Bounds on the spin states of a square-planar d³ complex

The cluster has seven orbitals and seven electrons, with model parameters in eV:
- ion A: orbitals xz, yz, xy, z² and x²−y² at ε = −2.5, with x²−y² raised by 1.5; U = 3, J = 0.5
- ligand L: orbitals z² and x²−y² at ε = 0; no interaction
Each atom has Σ εᵢnᵢ + U Σ nᵢ↑nᵢ↓, plus Kanamori's (U − 5J/2)nᵢnⱼ − 2J Sᵢ·Sⱼ + J(c†ᵢ↑c†ᵢ↓cⱼ↓cⱼ↑ + h.c.) for each pair of its orbitals. The hopping −t Σσ (c†ᵢσ cⱼσ + h.c.) has t = 1.5 for A(z²)–L(z²); t = 2.55 for A(x²−y²)–L(x²−y²). Ligand orbitals are named after the d orbitals whose symmetry they share.

E(S) is this finite model's lowest energy with total spin S, measured from −3 eV, the rounded minimum without hopping. Which spin is lowest, and how much of the Hilbert space does a proof need?

Bounds are rounded outwards (lower ones down, upper ones up, after a tiny safety margin that can shift even round values). Differences and percentages come from the printed numbers.

Write n(s) for an atom with n electrons and spin s. The atomic multiplets used below are
- A: 3(3/2) at −3; 3(1/2) at −1.5 and −0.323; 4(2) at −1 and 0.5; 4(1) at 1, 1.814 and 2.5; 4(0) at 2 and 3.5; 5(5/2) at 4; 5(3/2) at 6.5
- L: 0 for any filling

Sort the states of spin S into classes by the multiplet on each atom. If a state's parts have lengths xₖ, then ⟨H⟩ ≥ Σ fₖxₖ² − 2Σ τₖₗxₖxₗ, where fₖ is class k's atomic energy and τₖₗ, for l < k, is the norm of the hopping between two classes. So this comparison matrix's lowest eigenvalue bounds E(S) from below. H also conserves the parity of the electron count in each of {A(z²), L(z²)}, {A(x²−y²), L(x²−y²)}, A(xz), A(yz) and A(xy), so each parity sector can have its own matrix, and E(S) is at least the least of their bounds. Numerically a lowest state lies in (even, even, odd, even, even) for S = 1/2 and (even, even, odd, odd, odd) for S = 3/2 and 5/2. There the matrix has 34 classes for S = 1/2, 16 classes for S = 3/2 and seven classes for S = 5/2, of which the table lists the main ones.

class | A L | f | τ to earlier rows, S = 1/2 | τ to earlier rows, S = 3/2 | τ to earlier rows, S = 5/2 | x² at the bound, S = 3/2 | true weight
1 | 3(3/2) 4(0) | 0 | no such state | – | no such state | 0.450 | 0.520
2 | 3(1/2) 4(0) | 1.5 | – | no such state | no such state | – | –
3 | 4(2) 3(1/2) | 2 | no such state | 1.68 to 1 | – | 0.161 | 0.146
4 | 3(1/2) 4(0) | 2.677 | – | no such state | no such state | – | –
5 | 4(2) 3(1/2) | 3.5 | no such state | 2.85 to 1 | – | 0.155 | 0.161
6 | 4(1) 3(1/2) | 4 | 1.84 to 2 | 1.30 to 1 | no such state | 0.052 | 0.036
7 | 4(1) 3(1/2) | 4.814 | 1.03 to 2, 1.52 to 4 | no such state | no such state | – | –
8 | 4(0) 3(1/2) | 5 | 1.06 to 2 | no such state | no such state | – | –
9 | 4(1) 3(1/2) | 5.5 | 3.12 to 2 | 2.21 to 1 | no such state | 0.057 | 0.054
10 | 4(0) 3(1/2) | 6.5 | 1.80 to 2 | no such state | no such state | – | –
11 | 5(5/2) 2(0) | 7 | no such state | no such state | 1.80 to 3, 1.06 to 5 | – | –
12 | 5(5/2) 2(1) | 7 | no such state | 2.79 to 3, 1.64 to 5 | 2.13 to 3, 1.25 to 5 | 0.034 | 0.033
13 | 5(3/2) 2(0) | 9.5 | no such state | 1.80 to 3, 1.06 to 5, 1.80 to 6, 1.06 to 9 | no such state | 0.024 | 0.011
14 | 5(3/2) 2(1) | 9.5 | 2.94 to 6, 1.73 to 9 | 1.40 to 3, 0.822 to 5, 2.33 to 6, 1.37 to 9 | 2.28 to 3, 1.34 to 5 | 0.023 | 0.010
the rest | … | … | … | … | … | 0.044 | 0.029

With their entries unrounded, the whole matrices' lowest eigenvalues are at least −2.865, −3.907 and −0.236. Next, keep all states below a cut in f. Alone they give an upper bound. Keeping their coupling to the rest, whose own block is replaced by floors from its comparison matrix, gives a lower bound. For S = 3/2 the cuts keep 4, 12, 90, 183 and 290 of 392 states. The last row is a verified diagonalization, and the others took 3.1 s in all.

method | E(1/2) | E(3/2) | E(5/2)
classes by charge alone | ≥ −2.721 | ≥ −4.433 | ≥ −0.082
classes by multiplet | ≥ −4.748 | ≥ −5.175 | ≥ −1.152
classes by multiplet and parity | ≥ −2.865 | ≥ −3.907 | ≥ −0.236
cut at 1 eV | ≥ −2.865 | [−3.907, 0.001] | ≥ −0.236
cut at 3 eV | [−2.865, 1.501] | [−3.907, −0.952] | [−0.236, 2.001]
cut at 6 eV | [−2.634, −0.902] | [−3.789, −2.738] | [−0.173, 2.001]
cut at 10 eV | [−2.176, −1.516] | [−3.583, −3.246] | [0.122, 0.276]
cut at 16 eV | [−1.981, −1.887] | [−3.531, −3.466] | [0.122, 0.276]
all states | [−1.9668, −1.9667] | [−3.5300, −3.5299] | [0.1223, 0.1224]

For S = 3/2 the multiplet bound in the sector shown misses the last row's upper end by 0.3771 eV, or 11% of |E(3/2)|, which measures the gain from hopping. Making the true state's couplings between classes all negative changes nothing, so the slack comes from its parts not attaining the norms and floors. Finer classes needn't help: for S = 1/2, 3/2 and 5/2, splitting the charge classes by multiplet lowers the bound. The ground state is a quartet, as the same diagonalization puts the spins not shown at or above 6.99 eV, and the doublet is 1563.1 to 1563.3 meV higher. Given its upper bound, the rows down to classes by charge alone already exclude the other spins shown.

With every hopping scaled, the bound by multiplet and parity and a numerical eigenvector give these brackets.

factor | E(1/2) | E(3/2) | E(5/2) | width/|E(3/2)|
0.25 | [1.181, 1.213] | [−0.3067, −0.3018] | [1.8566, 1.8613] | 1.6%
0.5 | [0.277, 0.442] | [−1.151, −1.096] | [1.413, 1.468] | 5.0%
1.5 | [−7.124, −4.983] | [−7.462, −6.550] | [−2.462, −1.676] | 14%
2 | [−11.947, −8.318] | [−11.421, −9.881] | [−4.961, −3.723] | 16%